The scattering parameter of the finite-range potential r⁶(1 − r²) in two dimensions, |m| = 1, bounded by its Born series

In the continuum in two dimensions, H = −∇² + g v(r) (ħ = 1, mass ½), with v(r) = r⁶(1 − r²) for r < 1 and v = 0 beyond. At zero energy and |m| = 1 the radial function R approaches r − a/r. How tightly do N Born terms confine a at g = −55 and g = 600, and what changes with |m| = 2?

Bounds are rounded outwards (lower ones down, upper ones up), as is the limit on the eigenvalues x, but coefficients in formulas go to the nearest. Percentages, except shares of μ, come from the printed numbers.

Expand R/r = Σ(−g)ⁿfₙ from the free solution f₀ = 1. Later orders are bounded and solve −fₙ₊₁″ − 3fₙ₊₁′/r = v fₙ with fₙ₊₁′(1) = −2fₙ₊₁(1). Then a = m₀g − m₁g² + m₂g³ − …, with mₙ = fₙ₊₁(1).

v f₀ = r⁶ − r⁸
f₁ = 1/80 − r⁸/80 + r¹⁰/120
m₀ = 1/120 ≈ 0.008333333
v f₁ = r⁶/80 − r⁸/80 − r¹⁴/80 + r¹⁶/48 − r¹⁸/120
f₂ = 47/345600 − r⁸/6400 + r¹⁰/9600 + r¹⁶/23040 − r¹⁸/17280 + r²⁰/52800
m₁ = 7/79200 ≈ 0.00008838384
m₂ = 1871/1976832000, m₃ ≈ 1.014215×10⁻⁸, m₄ ≈ 1.086874×10⁻¹⁰, m₅ ≈ 1.164743×10⁻¹²

These are moments of a positive measure μ on the eigenvalues x of the Birman–Schwinger kernel K = √v (−∇²)⁻¹ √v, and a = ∫ g dμ/(1 + gx). Here Tr K = 1/80 = 0.0125, which exceeds each x, so 0 < x < 1/80. For g > −80, Jensen's inequality for dμ shows that (g/120)/(1 + 7g/660) is below a for repulsion and above it for attraction. For x dμ it gives a ≤ g/120 − (7g²/79200)/(1 + 1871g/174720). For (1 − 80x)dμ, whose mean is (m₁ − 80m₂)/(m₀ − 80m₁) = 313/31200, it gives a ≥ (65g/10164)/(1 + 313g/31200) + (197g/101640)/(1 + g/80). With m₀m₂ − m₁² = 197/2609418240000, m₀m₃ − m₁m₂ ≈ 8.6582×10⁻¹³ and m₁m₃ − m₂² ≈ 6.0841×10⁻¹⁶, the two-point Gauss rule sharpens the first formula to (g/120 + 7.18615×10⁻⁶ g²)/(1 + 0.0114684g + 8.05886×10⁻⁶ g²). Decimals are shown rounded, while these formulas, the Born sums and the bounds use unrounded ones. The tables use such rules for N moments, fixing nodes at the ends of the range as needed (Radau, Lobatto), and gaps are relative to a as found by direct integration.

At g = −55 the sector has no bound state, since 55 < 80:
N | Born sum | lower | upper | gap
1 | −0.4583 | −1.47 | −0.45 | 92%
2 | −0.7257 | −1.32 | −1.1000 | 20%
3 | −0.8832 | −1.126 | −1.10880 | 1.6%
4 | −0.9760 | −1.10999 | −1.1091903 | 0.072%
5 | −1.031 | −1.1091966 | −1.109192275 | 0.00039%
Direct integration (uncertified) gives −1.109192302, so the four-term sum misses by 12% and the Gauss rule by 0.00018%.

At g = 600 the series diverges, its radius being below m₀/m₁ ≈ 94.29:
N | Born sum | lower | upper | gap
1 | 5.000 | 0.588 | 5.00 | 627%
2 | −26.82 | 0.679 | 1.257 | 82%
3 | 177.6 | 0.683 | 0.715 | 4.5%
4 | −1137 | 0.70365 | 0.7129 | 1.3%
5 | 7315 | 0.70370 | 0.704048 | 0.049%
6 | −47030 | 0.7040005 | 0.704042 | 0.0059%
Direct integration (uncertified) gives 0.7040019, so the upper bound has 96% of the slack at N = 4. The hard sphere's a ≤ 1 beats the upper bound up to N = 2.

With |m| = 2, R approaches r² − a/r², R/r² = Σ(−g)ⁿfₙ, f₀ = 1 and −fₙ₊₁″ − 5fₙ₊₁′/r = v fₙ with fₙ₊₁′(1) = −4fₙ₊₁(1):
v f₀ = r⁶ − r⁸
f₁ = 1/160 − r⁸/96 + r¹⁰/140
m₀ = 1/336 ≈ 0.002976190
v f₁ = r⁶/160 − r⁸/160 − r¹⁴/96 + 59r¹⁶/3360 − r¹⁸/140
f₂ = 299/9676800 − r⁸/15360 + r¹⁰/22400 + r¹⁶/30720 − 59r¹⁸/1330560 + r²⁰/67200
m₁ = 1/73920 ≈ 0.00001352814
m₂ = 3211/50667724800, m₃ ≈ 2.979947×10⁻¹⁰
Now Tr K = 1/160 = 0.00625, so 0 < x < 1/160. For g > −160, (459g/187792)/(1 + 1073g/257040) + (1049g/1971816)/(1 + g/160) ≤ a ≤ g/336 − (g²/73920)/(1 + 3211g/685440). At g = −55 that is −0.21908 ≤ a ≤ −0.218816, around the integrated −0.218835651, a gap of 0.12% instead of 1.6%. The Gauss rule (g/336 + 2.17806×10⁻⁶ g²)/(1 + 35341g/6696816 + 2.69410×10⁻⁶ g²) gives a ≤ −0.218835555. Numerically, the largest x is 1/212.5 instead of 1/93.31, and its share of μ 96% instead of 99%.